Closed-form bounds for a C₁₄H₁₄ non-Kekulé diradical with one hexagon in the Hubbard model

The molecule is C₁₄H₁₄, with the SMILES [CH2]C([CH2])=C(C(=C)C=C)c1ccccc1. Its 14 carbons, numbered in that order, have one π orbital each, and the 14 bonds are 1–2–3, 4–5–6, 7–8, 9–10–11–12–13–14, 2–4, 4–9, 5–7 and 9–14. The Hamiltonian is H = −t Σ hᵢⱼ + U Σ nᵢ↑nᵢ↓, where hᵢⱼ = Σσ (c†ᵢσ cⱼσ + h.c.) hops along a bond. Here t = 1 and U = 2.4, so energies are in units of t.

We bracket E₀, the lowest energy of this finite lattice model with 14 π electrons, from the bond graph and its spectrum. Working figures are rounded, while bounds come from interval arithmetic.

Bounds are rounded outwards (lower ones down, upper ones up), and working figures to the nearest. Gaps and percentages come from the printed bounds, and a percentage after “at least” is rounded down.

The graph is bipartite, with the eight atoms 1, 3, 4, 6, 7, 10, 12 and 14 on one sublattice and six on the other, so by Lieb's theorem the ground state has spin 1. Its adjacency matrix A has two zero eigenvalues, and the others are ±x, where y = x² solves y⁶ − 14y⁵ + 73y⁴ − 180y³ + 220y² − 126y + 26 = 0. So x = 2.323, 1.887, 1.526, 1.118, 1 and 0.682. Dropping the repulsion gives E₀ ≥ −2Σx ≥ −17.072.

At half filling the repulsion equals 1.2Σ(nᵢ − 1)². Shared equally among each atom's bonds, it leaves 14 dimers, whose lowest states are singlets at w/2 − √(w²/4 + 4), with w the mean of 2.4/degree over the two ends.

degrees | bonds | w | energy ≥
1 and 2 | 1 | 9/5 | −1.2932
1 and 3 | 3 | 8/5 | −1.3541
2 and 2 | 4 | 6/5 | −1.4881
2 and 3 | 3 | 1 | −1.5616
3 and 3 | 3 | 4/5 | −1.6397

These add up to −20.9118, worse than dropping the repulsion. Give each atom all of its repulsion and half of each hop. Its d neighbours act as one orbital with hopping √d/2, so that star's lowest energy is 0.6 − √(0.36 + d). With four of degree 1, six of degree 2 and four of degree 3, E₀ ≥ −4×0.5662 − 6×0.9363 − 4×1.2331 = −12.8150.

Langer and Mattis's bound splits H − 8.4 by spin, into two copies of Tσ + 0.6Σsᵢ(nᵢσ − ½), where Tσ is one spin's hopping and sᵢ = 2nᵢ,−σ − 1 = ±1 is conserved. With s the diagonal matrix of those signs, each is at least −½tr√(A² + 0.36 − 0.6(As + sA)). Changing sign on one sublattice reverses only the last term, so by concavity it can be dropped:
E₀ ≥ 8.4 − tr√(A² + 0.36) ≈ 8.4 − 2(2.399 + 1.980 + 1.640 + 1.269 + 1.166 + 0.908) − 2×0.6 = −11.524, and the certified bound is E₀ ≥ −11.525.

For upper bounds, let the two spins fill the negative levels of −A with opposite staggered potentials ±Δ. At Δ = 0.6, with ω = √(x² + Δ²), each eigenvalue ±x contributes −x²/ω to the hopping energy and Δ/ω to the total staggered moment.

x | eigenvalues | ω | x²/ω | Δ/ω
2.323 | 2 | 2.399 | 2.249 | 0.250
1.887 | 2 | 1.980 | 1.798 | 0.303
1.526 | 2 | 1.640 | 1.420 | 0.366
1.118 | 2 | 1.269 | 0.985 | 0.473
1.000 | 2 | 1.166 | 0.858 | 0.515
0.682 | 2 | 0.908 | 0.512 | 0.661
0.000 | 2 | 0.600 | 0.000 | 1.000

The hopping energy is −15.644, and the moment per atom is m = 0.5097. Each atom's double occupancy is (1 − mᵢ²)/4, and uneven moments only lower the total, so this spin-density wave's repulsion is at most 8.4(1 − m²) ≈ 6.218, and E₀ ≤ −9.425. A self-consistent unrestricted determinant reaches −9.591, with |n↑ − n↓| = 0.77 (1, 3), 0.73 (6), 0.63 (8), 0.49 (4), 0.47 (7), 0.38 (5), 0.37 (2), 0.35 (10, 14), 0.33 (12), 0.30 (11, 13) and 0.26 (9) on the atoms in brackets.

A product of singlets puts the six-electron ground state on the hexagon {9, 10, 11, 12, 13, 14} (at most −4.9928) and the two-electron one on 2–4, 5–6 and 7–8 (1.2 − √5.44 = −1.1324 each), and leaves one electron on each of atoms 1 and 3. The other five bonds average to zero, so E₀ ≤ −8.389.

With the unrestricted determinant, −11.525 ≤ E₀ ≤ −9.591, a gap of 20% of that state's binding energy from separate atoms. A matrix-product state of bond dimension 200 reaches −10.658, so at least 55% of that gap is on the upper side. Redoing the closed-form constructions at other U gives:

U | E₀ ≥ | ≤ spin-density wave | ≤ product of singlets | gap to the best of these
0.5 | −15.649 | −15.364 | −12.571 | 1.9%
1 | −14.378 | −13.681 | −11.285 | 5.1%
2 | −12.245 | −10.517 | −9.117 | 16%
4 | −9.228 | −6.408 | −6.153 | 44%
8 | −5.942 | −3.417 | −3.464 | 72%
16 | −3.328 | −1.739 | −1.798 | 85%